Spectral gap of wires joined as a square antiprism

The wires are AB, AH, BC, BD, CD, CE, DF, EF, EG, FH, GH of length 1; AC, AG, BH, DE, FG of length 4. The Hamiltonian is −d²/dx², with ψ continuous and outgoing slopes that add up to zero at each vertex, so λ₁ = 0. Bound the gap λ₂. Which wire's length matters most?

Bounds are rounded outwards (lower ones down, upper ones up). Percentages and ratios come from the printed bounds.

The closed walk AHFEDFGHBDCEGACBA uses every wire once, so the graph can be cut open into a ring of length 31: λ₂ ≥ 4π²/961 ≥ 0.0410.

From above, take ψ linear on each wire, with A = −4, B = −9, C = −8, D = −6, E = 3, F = 4, G = 12, H = 4.

wire | ℓ | ∫ψ′² | ∫ψ | ∫ψ²
AB | 1 | 25 | −13/2 | 133/3
AC | 4 | 4 | −24 | 448/3
AG | 4 | 64 | 16 | 448/3
AH | 1 | 64 | 0 | 16/3
BC | 1 | 1 | −17/2 | 217/3
BD | 1 | 9 | −15/2 | 57
BH | 4 | 169/4 | −10 | 244/3
CD | 1 | 4 | −7 | 148/3
CE | 1 | 121 | −5/2 | 49/3
DE | 4 | 81/4 | −6 | 36
DF | 1 | 100 | −1 | 28/3
EF | 1 | 1 | 7/2 | 37/3
EG | 1 | 81 | 15/2 | 63
FG | 4 | 16 | 32 | 832/3
FH | 1 | 0 | 4 | 16
GH | 1 | 64 | 8 | 208/3
all | 31 | 1233/2 | −2 | 1108

With its mean removed, λ₂ ≤ (1233/2)/(1108 − (−2)²/31) = 4247/7632 ≤ 0.5565.

On all such functions, ∫ψ′² − 0.54∫ψ² has the diagonal (0.7, 1.99, 1.99, 1.99, 1.99, 1.99, 0.7, 1.99) and the off-diagonals −1.09 for ℓ = 1 and −0.61 for ℓ = 4. Of its pivots 0.700, 0.293, −12.8, 3.85, 2.08, 1.15, 0.285, 0.607, one is negative, so these functions' gap exceeds 0.54. The rest of a general ψ vanishes at the vertices, adds its energy without a cross term, and costs at least π²/16. By Cauchy–Schwarz, 1/λ₂ ≤ 1/0.54 + 16/π², so λ₂ ≥ 0.2879. Dividing the wires into equal elements, the same two arguments give:

length | nodes | lower | upper | width/upper | time
1 | 23 | 0.353 | 0.367 | 3.8% | 2 ms
1/2 | 54 | 0.3550 | 0.3583 | 0.92% | 3 ms
1/4 | 116 | 0.35549 | 0.35631 | 0.23% | 9 ms
1/8 | 240 | 0.35560 | 0.35581 | 0.059% | 40 ms

On a wire of length ℓ, a solution of energy k² is fixed by its end values, which allows an exact count. The number of levels below k² is Σ⌊kℓ/π⌋ plus the number of negative Gaussian pivots of the vertex matrix with diagonal Σ cot kℓ and off-diagonals −1/sin kℓ.

Here every kℓ is below π, so only the pivots count.

k | pivots, A to H | count
0.59635 | 0.826, −0.479, 51.4, 4.67, 3.13, 1.25, 0.044, 0.019 | 1
0.59636 | 0.826, −0.480, 51.3, 4.67, 3.13, 1.25, 0.043, −0.0057 | 2

The count alone gives 0.355633 ≤ λ₂ ≤ 0.355646, and its lower bound is 8.7 times the first one.

Shortening a wire cannot lower λ₂. Here each in turn loses a length of 1/2.

wire | trial ψ at its vertices | new λ₂ ≥ | new λ₂ ≤ | change of midpoint
AG | −4, 12 | 0.36171 | 0.36172 | +1.7%
BH | −9, 4 | 0.36032 | 0.36033 | +1.3%
CE | −8, 3 | 0.36965 | 0.36966 | +3.9%
DF | −6, 4 | 0.36452 | 0.36453 | +2.5%
DE | −6, 3 | 0.35654 | 0.35655 | +0.25%
EG | 3, 12 | 0.36076 | 0.36077 | +1.4%
AH | −4, 4 | 0.36390 | 0.36391 | +2.3%
FG | 4, 12 | 0.36828 | 0.36829 | +3.6%
GH | 12, 4 | 0.36747 | 0.36748 | +3.3%
AB | −4, −9 | 0.35934 | 0.35935 | +1.0%
AC | −4, −8 | 0.36811 | 0.36812 | +3.5%
BD | −9, −6 | 0.36095 | 0.36096 | +1.5%
CD | −8, −6 | 0.36005 | 0.36006 | +1.2%
BC | −9, −8 | 0.35931 | 0.35932 | +1.0%
EF | 3, 4 | 0.35801 | 0.35802 | +0.67%
FH | 4, 4 | 0.35819 | 0.35820 | +0.72%

Among these, the largest rise is 3.9%, for CE.